A spin glass with local fields on the square bilayer, repeating every 18 sites

The infinite square bilayer consists of the integer points (x, y, z) with z = 0 or 1, with metric R² = x² + y² + z². Spins σ = ±1 have H = −Σ J σσ′ − Σ η σ, with bonds on the pairs at R² = 1. The couplings have periods (3,0,0) and (0,3,0). A cell's sites are a (0,0,0), b (1,0,0), c (2,0,0), d (0,1,0), e (1,1,0), f (2,1,0), g (0,2,0), h (1,2,0), i (2,2,0), j (0,0,1), k (1,0,1), l (2,0,1), m (0,1,1), n (1,1,1), o (2,1,1), p (0,2,1), q (1,2,1), r (2,2,1). Two letters name a bond, which may cross into the next cell. Unless listed, J = 1 and η = 0.

Sample 1: J = −1 on ac, cl, eh, fo, lo, or; η = 1 on l, p; η = −2 on j, m; η = 2 on g, r.
Sample 2: J = −1 on cl, gh, gi, gp, kn, or; η = −1 on a, f, n; η = 1 on p; η = −2 on o, r; η = 2 on l, q.
Sample 3: J = −1 on df, jp, kl, mn, pr; η = −1 on j, n; η = 1 on o, q; η = −2 on a, e; η = 2 on f, l.
Sample 4: J = −1 on dg, fi, gp; η = −1 on c, k; η = 1 on a, d, g, r.

Bound each sample's ground-state energy per cell, E₀, over all configurations of the infinite lattice.

Per cell, E = −S + 2W, where S is the sum of the strengths |J| and |η|, and W is that sum over the broken (positive) terms. A loop with a negative product of J, or a path [a…b] with a negative product of J and its two end fields, must break one of these terms. If such loops and paths are weighted so that those through each term add to at most its strength, their total weight is at most W. Those tried here repeat no letter, paths have at most 6 terms, and loops must close in the infinite lattice.

Sample 1 has S = 55. Its shortest candidates have 3 terms ([jl], [jp], [mp]), and the best weights give W ≥ 2. Breaking jl, p in every cell (a single letter is a field) would pay for these, but gives acfd no break. Allowing up to 4 terms (28 candidates) gives 9.
The certificate puts weight 1 on [mp], acfd, cirl, efih, jlom, norq, [gaj], [gdm], [jkl]. So E₀ ≥ −55 + 2·9 = −37.
Setting σ = −1 only on o breaks ac, cl, eh, mo, no, j, m, so W = 9 and E₀ = −37. The shortest loops and paths proved 22% of W. A ground state can break terms with spare strength only at zero density, and here these are ab, bc, be, bh, bk, de, en, fo, gh, gi, gp, hq, jp, kn, kq, mn, pq, pr, r.

Sample 2 has S = 57. Its shortest candidates have 3 terms ([lo], [lr], [nq], [or], [pr], [qr]), and the best weights give W ≥ 4. Breaking lo, nq, r in every cell would pay for these, but gives agpj no break. Allowing up to 4 terms (34 candidates) gives 10.
The certificate puts weight 1 on [lo], [nq], [pr], [qr], abhg, bclk, dgpm, firo, jknm, [ajl]. So E₀ ≥ −57 + 2·10 = −37.
Setting σ = +1 only on g breaks ag, cl, dg, kn, or, l, p, q, so W = 10 and E₀ = −37. The shortest loops and paths proved 40% of W. Strength is spare on ac, ad, be, cf, ci, de, df, ef, eh, en, gi, hi, hq, jp, kq, lr, mo, no, pq, f, o.

Sample 3 has S = 57. Its shortest candidates have 3 terms ([ef], [jl], [no], [nq]), and the best weights give W ≥ 3. Breaking ef, jl, n in every cell would pay for these, but gives agpj no break. Allowing up to 4, 5 terms (33, 98 candidates) gives 10, 11.
The certificate puts weight 1 on [ef], [jl], [no], agpj, dfig, jknm, klrq, morp, [acf], [enq], [abcl]. So E₀ ≥ −57 + 2·11 = −35.
Setting σ = +1 on the whole cell breaks df, jp, kl, mn, pr, a, e, j, n, so W = 11 and E₀ = −35. The shortest loops and paths proved 27% of W. Strength is spare on ad, be, bh, bk, ci, de, dm, eh, fo, gh, hi, hq, ir, lo, pq.

Sample 4 has S = 51. Its shortest candidates have 3 terms ([ac], [dg]), and the best weights give W ≥ 2. Breaking ac, dg in every cell would pay for these, but gives agpj no break. Allowing up to 4 terms (22 candidates) gives 5.
The certificate puts weight 1 on [ac], [dg], efih, ghqp, [klr]. So E₀ ≥ −51 + 2·5 = −41.
Setting σ = +1 on the whole cell breaks dg, fi, gp, c, k, so W = 5 and E₀ = −41. The shortest loops and paths proved 40% of W.

All this took 0.2 s, with the cell's loops and paths already listed.